Two qubits with Heisenberg exchange, and two modes with bond and transverse coupling

With Pauli matrices X, Y, Z and untruncated oscillators a and b, in units of a's quantum,
H = 1.5(Z₁ + Z₂) + 0.25(X₁X₂ + Y₁Y₂ + Z₁Z₂) + a†a + b†b + 0.3(X₁X₂ + Y₁Y₂ + Z₁Z₂)(a + a†) + 0.3(X₁ + X₂)(b + b†).
Bound the ground energy E from below, by sums of squares and by constraints on the ground state's moments.

Bounds are rounded outwards (lower ones down, upper ones up). Gaps and percentages come from the printed numbers.

H is real and commutes with Z₁Z₂(−1)^(b†b) and the relabelling (2 → 1, 1 → 2). A Ritz state with up to 6 quanta gives E ≤ −2.88757018, which is S ≈ 0.138 below the uncoupled level at −2.750. Dropping the squares A†A with A = 0.3(X₁X₂ + Y₁Y₂ + Z₁Z₂) + a and A†A with A = 0.3(X₁ + X₂) + b leaves −0.45 + 1.5(Z₁ + Z₂) + 0.25X₁X₂ + 0.43(Y₁Y₂ + Z₁Z₂), so E ≥ −3.0254, a gap of 1.0 S.

Any other squares A†A may be dropped too, if what remains acts on the qubits alone. Letting A combine a, a†, b, b† and qubit operators of the same symmetry gives −2.88792, closing 99.7% of that gap. No single further pair of terms, a symmetrized Pauli operator times a lowering and a raising operator, gains much.

Pruned and rounded, such a certificate is H = R + Σ Qᵢⱼvᵢ†vⱼ, with Q positive semidefinite and given by its lower triangle:
v = (X₁X₂, Y₁Y₂, Z₁Z₂, a),
Q = [0.09; 0.09, 0.09; 0.09, 0.09, 0.09; 0.3, 0.3, 0.3, 1].
v = (X₁ + X₂, i(Y₁ + Y₂), b, b†),
Q = [0.38; −0.37, 0.37; 0.19, −0.11, 0.96; 0.11, −0.11, 0, 0.04].
Expanding reproduces H's terms with oscillators, here up to adjoints and relabelling:
X₁b: 0.19 + 0.11 = 0.3
X₁X₂a: 0.3
Y₁Y₂a: 0.3
Z₁Z₂a: 0.3
a†a: 1
b†b: 0.96 + 0.04 = 1
iY₁b: 0.11 − 0.11 = 0
What remains is R = −1.81 + 0.76(Z₁ + Z₂) − 0.33X₁X₂ − 0.31Y₁Y₂ + 0.43Z₁Z₂, whose lowest eigenvalue gives E ≥ −2.901. This short version closes 90% of the first gap.

Allowing every A that is linear in the oscillators is the same as minimizing ⟨H⟩ over moments of degree 2 with all ⟨A†A⟩ ≥ 0, and gives −2.88757040. An eigenstate also has ⟨[H, O]⟩ = 0.
A ground state has ⟨O†[H, O]⟩ ≥ 0 as well, since O cannot lower its energy. The cases that limit the fourth moments are
O = a²: ⟨0.6(X₁X₂a†²a + Y₁Y₂a†²a + Z₁Z₂a†²a) + 2a†²a²⟩ ≤ 0.
O = ab: ⟨0.3(X₁a†b†a + X₂a†b†a) + 0.3(X₁X₂a†b†b + Y₁Y₂a†b†b + Z₁Z₂a†b†b) + 2a†b†ab⟩ ≤ 0.
O = b²: ⟨0.6(X₁b†²b + X₂b†²b) + 2b†²b²⟩ ≤ 0.

In the table O runs over the products whose commutator fits the degree, and ⟨Oᵢ†[H, Oⱼ]⟩ is a positive matrix. A row keeps the bound from a subset of its constraints if that came out higher.
constraints | moments | lower bound | gap/S | time
degree 2: squares | 44 | −2.88757040 | 1.6e-6 | 20 ms
and [H, O] | 44 | −2.88757027 | 6.5e-7 | 20 ms
and O†[H, O] | 44 | −2.88757027 | 6.5e-7 | 40 ms
degree 4: squares alone | 189 | −2.88757040 | 1.6e-6 | 80 ms
and O†[H, O] for O = a², ab, b² | 189 | −2.88757022 | 2.9e-7 | 0.1 s
and [H, O] | 189 | −2.88757022* | 2.9e-7 | 0.2 s
and O†[H, O] | 189 | −2.88757022* | 2.9e-7 | 0.3 s
*Proved, but the solver was too inaccurate to tell whether these constraints give more.
Squares of degree 4 alone gain nothing, as their quartic terms cannot cancel. The solver's residuals are bounded with the ground state's ‖aᵏψ‖ ≤ 0.9ᵏ and ‖bᵏψ‖ ≤ 0.6ᵏ, which follow from taking those powers for O. Maximizing ⟨H⟩ under the last row's constraints gives E ≤ −2.8875701 with no trial state.

With ⟨H⟩ held below the Ritz bound, the sixth row encloses these moments of the equal mixture of ground states:
moment | first row's optimum (uncertified) | proved
⟨Z₁⟩ | −0.987 | [−0.9873, −0.9872]
⟨X₁X₂⟩ | 0.029 | [0.0285, 0.0286]
⟨Y₁Y₂⟩ | −0.004 | [−0.0037, −0.0036]
⟨Z₁Z₂⟩ | 0.975 | [0.9751, 0.9752]
⟨X₁b⟩ | −0.084 | [−0.0840, −0.0839]
⟨X₁X₂a⟩ | −0.009 | [−0.0086, −0.0085]
⟨Y₁Y₂a⟩ | 0.001 | [0.0011, 0.0012]
⟨Z₁Z₂a⟩ | −0.293 | [−0.2926, −0.2925]
⟨a²⟩ | 0.090 | [0.0899, 0.0901]